Effective mass along ∇x from the ground state's density, in a tetragonal lattice with space group P4₂mc

In the infinite continuum, H = −∇² + (∇²√ρ)/√ρ has ground state √ρ, where

ρ = 1 − 0.2 C₁ − 0.3 C₂ + 0.4 C₃
C₁ = cos x + cos y
C₂ = cos x cos z − cos y cos z
C₃ = sin 2z

The coordinates are the phases of the reciprocal basis vectors, in which ∇² = ∂x² + ∂y² + 0.75∂z². For small k along ∇x the lowest band is φ|k|². Bound φ = m/m*, which is also a mean-field condensate's superfluid fraction at this density.

Bounds and percentage ranges are rounded outwards (lower limits down, upper ones up). Percentages come from the printed numbers.

For periodic u, the state √ρ exp(iκ(x + u)) has energy κ²J, where J = ⟨ρ|∇(x + u)|²⟩ is a mean over the cell. The best u is exact to order κ², so φ = min J. Subdividing the cell proves 0.13 ≤ ρ ≤ 1.87, so φ ≥ 0.13. By Cauchy–Schwarz, any conserved current also gives a lower bound. A uniform one gives φ ≥ 1/⟨1/ρ⟩ ≥ 0.76, and straight streamlines (Leggett) the mean of each line's harmonic mean, φ ≥ 0.94. At fixed x, ρ averages to 1 − 0.2 cos x, so the best u(x) gives the harmonic mean of that, φ ≤ 0.980.

Any u has a residual r = ∇·ρ∇(x + u), and correcting it would lower J by exactly ⟨r (−∇·ρ∇)⁻¹ r⟩. Replacing ρ there by its extremes puts the minimum between J − R/0.13 and J − R/1.87, where R = ⟨r (−∇²)⁻¹ r⟩. These eleven waves are needed, with −∇²f = tf:

wave | t | mean square
f₁ = sin x | 1 | 1/2
f₂ = sin x cos z | 1.75 | 1/4
f₃ = sin x sin z | 1.75 | 1/4
f₄ = sin x cos y | 2 | 1/4
f₅ = sin x cos y cos z | 2.75 | 1/8
f₆ = sin 2x | 4 | 1/2
f₇ = sin x sin 2z | 4 | 1/4
f₈ = sin 2x cos z | 4.75 | 1/4
f₉ = sin x cos y cos 2z | 5 | 1/8
f₁₀ = sin 2x cos 2z | 7 | 1/4
f₁₁ = sin x sin 3z | 7.75 | 1/4

∇x·∇C₁ = −f₁, ∇x·∇C₂ = −f₂ and ∇x·∇C₃ = 0. So u = 0 has r = 0.2 f₁ + 0.3 f₂ and R = 0.2²×(1/2)/1 + 0.3²×(1/4)/1.75 ≈ 0.03286, giving 0.747 ≤ φ ≤ 0.983, which gains nothing from below. Next vary u in f₁ and f₂.

−∇·(C₁∇f₁) = f₄ + f₆
−∇·(C₂∇f₁) = −f₅ + f₈
−∇·(C₃∇f₁) = f₇
−∇·(C₁∇f₂) = (7/4) f₅ + (11/8) f₈
−∇·(C₂∇f₂) = −(1/2) f₄ + (1/2) f₆ − (5/4) f₉ + (7/8) f₁₀
−∇·(C₃∇f₂) = (1/8) f₃ + (13/8) f₁₁

With coefficients c₁ and c₂, J = 1 − 0.2 c₁ − 0.15 c₂ + 0.5 c₁² + 0.4375 c₂². Near its minimum, u = 0.2 f₁ + 0.17 f₂ has J ≈ 0.9671 and
r = 0.0025 f₂ − 0.0085 f₃ + 0.0145 f₄ − 0.0005 f₅ + 0.0655 f₆ − 0.08 f₇ + 0.10675 f₈ − 0.06375 f₉ + 0.044625 f₁₀ − 0.1105 f₁₁.
Then R ≈ 0.00214 (its largest parts being 28% from f₈, 25% from f₆ and 19% from f₇), so 0.950 ≤ φ ≤ 0.966. The best u has the symmetry of ∇x·∇ρ, and all such waves up to a cutoff give:

symmetrized waves in u | J ≤ | φ ≥ | φ ≤ | width/(1 − φ) | time
3 with t ≤ 1.75 | 0.968 | 0.950 | 0.966 | 45% | 18 ms
9 with t ≤ 4 | 0.9662 | 0.9557 | 0.9655 | 27% | 0.8 ms
21 with t ≤ 7 | 0.9652 | 0.9604 | 0.9649 | 13% | 0.9 ms
49 with t ≤ 11.75 | 0.96454 | 0.96357 | 0.96447 | 2.5% | 1 ms
111 with t ≤ 20 | 0.96439 | 0.96417 | 0.96438 | 0.59% | 10 ms
245 with t ≤ 35 | 0.964354 | 0.964311 | 0.964351 | 0.11% | 19 ms
488 with t ≤ 53.75 | 0.9643457 | 0.9643392 | 0.9643452 | 0.017% | 80 ms

So 1.0369730 ≤ m*/m ≤ 1.0369796. Second order in ρ − 1 gives 1 − 0.03286, which is provably too high, by 7.8% to 7.9% of 1 − φ. Along ∇z, φ lies in [0.8848, 0.8849], so that direction is heavier.

Changing the modulation gives:

ρ | second order | certified φ
1 − 0.1 C₁ − 0.15 C₂ + 0.2 C₃ | 0.9918 | [0.9916, 0.9917]
1 − 0.3 C₂ + 0.4 C₃ | 0.9871 | [0.9861, 0.9863]
1 − 0.2 C₁ + 0.4 C₃ | 0.9800 | [0.9790, 0.9791]
1 − 0.2 C₁ − 0.3 C₂ | 0.9671 | [0.9656, 0.9657]